Order of two Bloch levels at Γ in a tetragonal lattice with space group P4/ncc

A particle in the infinite continuum has H = −∇² + V, with

V = −0.4 C₁ − 0.5 C₂
C₁ = sin x sin 4z + sin y sin 4z
C₂ = sin 2x cos y sin z − cos x sin 2y sin z

The coordinates are the phases bᵢ·r of the cell's reciprocal basis, so ∇² = ∂x² + ∂y² + 0.25∂z², with energies in units of ħ²b₁²/2m. Reciprocal vectors G = (h, j, l) have integer entries, and |G|² = h² + j² + 0.25l².

At Bloch vector k = (0, 0, 0), sector A is odd under (x, y, z) → (−x + π, y, z + π), (−y + π, −x + π, z + π) and (x + π, y + π, −z). Sector B is even under (−x, −y, −z), and odd under (y, x, z + π) and (−x + π, y, z + π). Bound their lowest levels, E_A and E_B, and Δ = E_B − E_A.

Bounds are rounded outwards (lower ones down, upper ones up). Percentages and bounds on Δ come from the printed numbers.

Term by term V ≥ −(0.4×2 + 0.5×2) = −1.8, and subdividing the cell proves V ≥ v = −0.803.

Sector A has symmetrized waves of kinetic energy 0.25, 1.25, 2.25, …, of which twelve are needed.

function | kinetic energy t | mean square
f₁ = sin z | 0.25 | 1/2
f₂ = sin x sin y sin z | 2.25 | 1/8
f₃ = sin x cos 3z + sin y cos 3z | 3.25 | 1/2
f₄ = cos 2x sin z + cos 2y sin z | 4.25 | 1/2
f₅ = sin 2x cos y − cos x sin 2y | 5 | 1/2
f₆ = sin 2x cos y cos 2z − cos x sin 2y cos 2z | 6 | 1/4
f₇ = sin x cos 5z + sin y cos 5z | 7.25 | 1/2
f₈ = cos 3x cos y sin 2z − cos x cos 3y sin 2z | 11 | 1/4
f₉ = sin 7z | 12.25 | 1/2
f₁₀ = cos 3x cos y sin 4z − cos x cos 3y sin 4z | 14 | 1/4
f₁₁ = sin x sin y sin 7z | 14.25 | 1/8
f₁₂ = cos 2x sin 7z + cos 2y sin 7z | 16.25 | 1/2

C₁f₁ = (1/2) f₃ − (1/2) f₇
C₂f₁ = (1/2) f₅ − (1/2) f₆
Vf₁ = −0.2 f₃ − 0.25 f₅ + 0.25 f₆ + 0.2 f₇
C₁f₃ = (1/2) f₁ + f₂ − (1/4) f₄ + (1/2) f₉ + f₁₁ − (1/4) f₁₂
C₂f₃ = (1/4) f₈ − (1/4) f₁₀
Vf₃ = −0.2 f₁ − 0.4 f₂ + 0.1 f₄ − 0.125 f₈ − 0.2 f₉ + 0.125 f₁₀ − 0.4 f₁₁ + 0.1 f₁₂

So f₁ has energy θ = 0.25, and squared couplings (after normalization) w₃ = 0.2² = 0.04, w₅ = 0.25² = 0.0625, w₆ = 0.25²/2 = 0.03125 and w₇ = 0.2² = 0.04. Orthogonal to f₁ and f₃, H ≥ t + v ≥ 1.25 − 0.803 = 0.447. So E = 0.2083 is a lower bound if the Schur complement of H − E on f₁ and f₃ is nonnegative. Each other function lowers that by at most the product of its couplings over t + v − E, which leaves 1/2 × [[a, b], [b, c]], with
a = 0.0417 − 0.0625/3.9887 − 0.03125/4.9887 − 0.04/6.2387 ≥ 0.01335
c = 3.0417 − 0.04/1.2387 − 0.01/3.2387 − 0.0078125/9.9887 − 0.04/11.2387 − 0.0078125/12.9887 − 0.04/13.2387 − 0.01/15.2387 ≥ 2.9977
b = −0.2
As a > 0 and ac ≥ b², E_A ≥ 0.2083. From above, f₁ + u f₃ has energy (0.25 − 0.4 u + 3.25 u²)/(1 + u²), and u = 0.066 gives E_A ≤ 0.2368.

Sector B starts at t = 0.25, 1.25, 2.25, …, of which eleven are needed.

function | t | mean square
g₁ = cos z | 0.25 | 1/2
g₂ = sin x sin y cos z | 2.25 | 1/8
g₃ = sin x sin 3z + sin y sin 3z | 3.25 | 1/2
g₄ = cos 2x cos z + cos 2y cos z | 4.25 | 1/2
g₅ = sin 2x cos y sin 2z − cos x sin 2y sin 2z | 6 | 1/4
g₆ = sin x sin 5z + sin y sin 5z | 7.25 | 1/2
g₇ = cos 3x cos y cos 2z − cos x cos 3y cos 2z | 11 | 1/4
g₈ = cos 7z | 12.25 | 1/2
g₉ = cos 3x cos y cos 4z − cos x cos 3y cos 4z | 14 | 1/4
g₁₀ = sin x sin y cos 7z | 14.25 | 1/8
g₁₁ = cos 2x cos 7z + cos 2y cos 7z | 16.25 | 1/2

C₁g₁ = (1/2) g₃ + (1/2) g₆
C₂g₁ = (1/2) g₅
Vg₁ = −0.2 g₃ − 0.25 g₅ − 0.2 g₆
C₁g₃ = (1/2) g₁ + g₂ − (1/4) g₄ − (1/2) g₈ − g₁₀ + (1/4) g₁₁
C₂g₃ = −(1/4) g₇ + (1/4) g₉
Vg₃ = −0.2 g₁ − 0.4 g₂ + 0.1 g₄ + 0.125 g₇ + 0.2 g₈ − 0.125 g₉ + 0.4 g₁₀ − 0.1 g₁₁

Here θ = 0.25, and w₃ = 0.2² = 0.04, w₅ = 0.25²/2 = 0.03125 and w₆ = 0.2² = 0.04. Keeping g₁ and g₃, with E = 0.2238 below 1.25 − 0.803:
a = 0.0262 − 0.03125/4.9732 − 0.04/6.2232 ≥ 0.01348
c = 3.0262 − 0.04/1.2232 − 0.01/3.2232 − 0.0078125/9.9732 − 0.04/11.2232 − 0.0078125/12.9732 − 0.04/13.2232 − 0.01/15.2232 ≥ 2.98176
b = −0.2
As a > 0 and ac ≥ b², E_B ≥ 0.2238. From above, g₁ + u g₃ has energy (0.25 − 0.4 u + 3.25 u²)/(1 + u²), and u = 0.066 gives E_B ≤ 0.2368.

So far −0.013 ≤ Δ ≤ 0.0285, which leaves the order open. Now let P project on a sector's n functions of least kinetic energy, listed above or not. Ritz's upper bound ignores the rest. Schur's lower bound keeps the couplings to them, but lowers V to −0.803 among them. Aronszajn's lowers W = V + 0.803 ≥ 0 to WP(PWP)⁻¹PW, and also bounds the second level, which Temple's inequality needs.

sector | n | Ritz (upper) | Schur | Aronszajn | Temple | (upper − best lower)/splitting | time
A | 1 | 0.250 | 0.203 | 0.206 | −0.632 | 341% | 15 ms
A | 4 | 0.250 | 0.203 | 0.206 | 0.062 | 341% | 15 ms
A | 9 | 0.224 | 0.210 | 0.211 | 0.148 | 101% | 18 ms
A | 21 | 0.212612 | 0.212532 | 0.212534 | 0.211513 | 0.60% | 22 ms
A | 47 | 0.2125435 | 0.2125371 | 0.2125371 | 0.2124123 | 0.050% | 32 ms
A | 104 | 0.21253736 | 0.21253734 | 0.21253734 | 0.21253720 | 0.00015% | 90 ms
B | 1 | 0.250 | 0.219 | 0.220 | −0.315 | 232% | 15 ms
B | 4 | 0.250 | 0.219 | 0.220 | 0.129 | 232% | 21 ms
B | 9 | 0.2313 | 0.2247 | 0.2248 | 0.1881 | 50% | 12 ms
B | 21 | 0.225507 | 0.225456 | 0.225457 | 0.224826 | 0.39% | 23 ms
B | 47 | 0.2254636 | 0.2254591 | 0.2254592 | 0.2253702 | 0.034% | 43 ms
B | 104 | 0.22545937 | 0.22545936 | 0.22545936 | 0.22545929 | 7.7×10⁻⁵% | 0.1 s

Hence 0.01292200 ≤ Δ ≤ 0.01292203, and A is lower. Among all the levels at this k (uncertified), E_A is band 2 and E_B is band 3.

First-order perturbation theory gives Δ = 0, missing the splitting. Second order gives 0.25 − 0.04/3 − 0.0625/4.75 − 0.03125/5.75 − 0.04/7 ≈ 0.212360 for A, which is provably too low, by about 1.4% of |Δ|. For B it gives 0.25 − 0.04/3 − 0.03125/5.75 − 0.04/7 ≈ 0.225518, which is provably too high, by about 0.45% of |Δ|.

Against E_A ≈ 0.21254, at n = 9 the Ritz value, 0.22368, is 0.01114 too high and the Schur bound, 0.21097, is 0.00157 too low. The omitted part of the state has mean kinetic energy 6.6 and mean potential −0.03 (uncertified), where the bound assumes −0.803. Giving every omitted function the least of their kinetic energies, 6, makes the Schur bound 0.20926, which multiplies its error by 2.1. Using the floor −1.8 instead makes the Schur bound 0.20818, which multiplies its error by 2.8.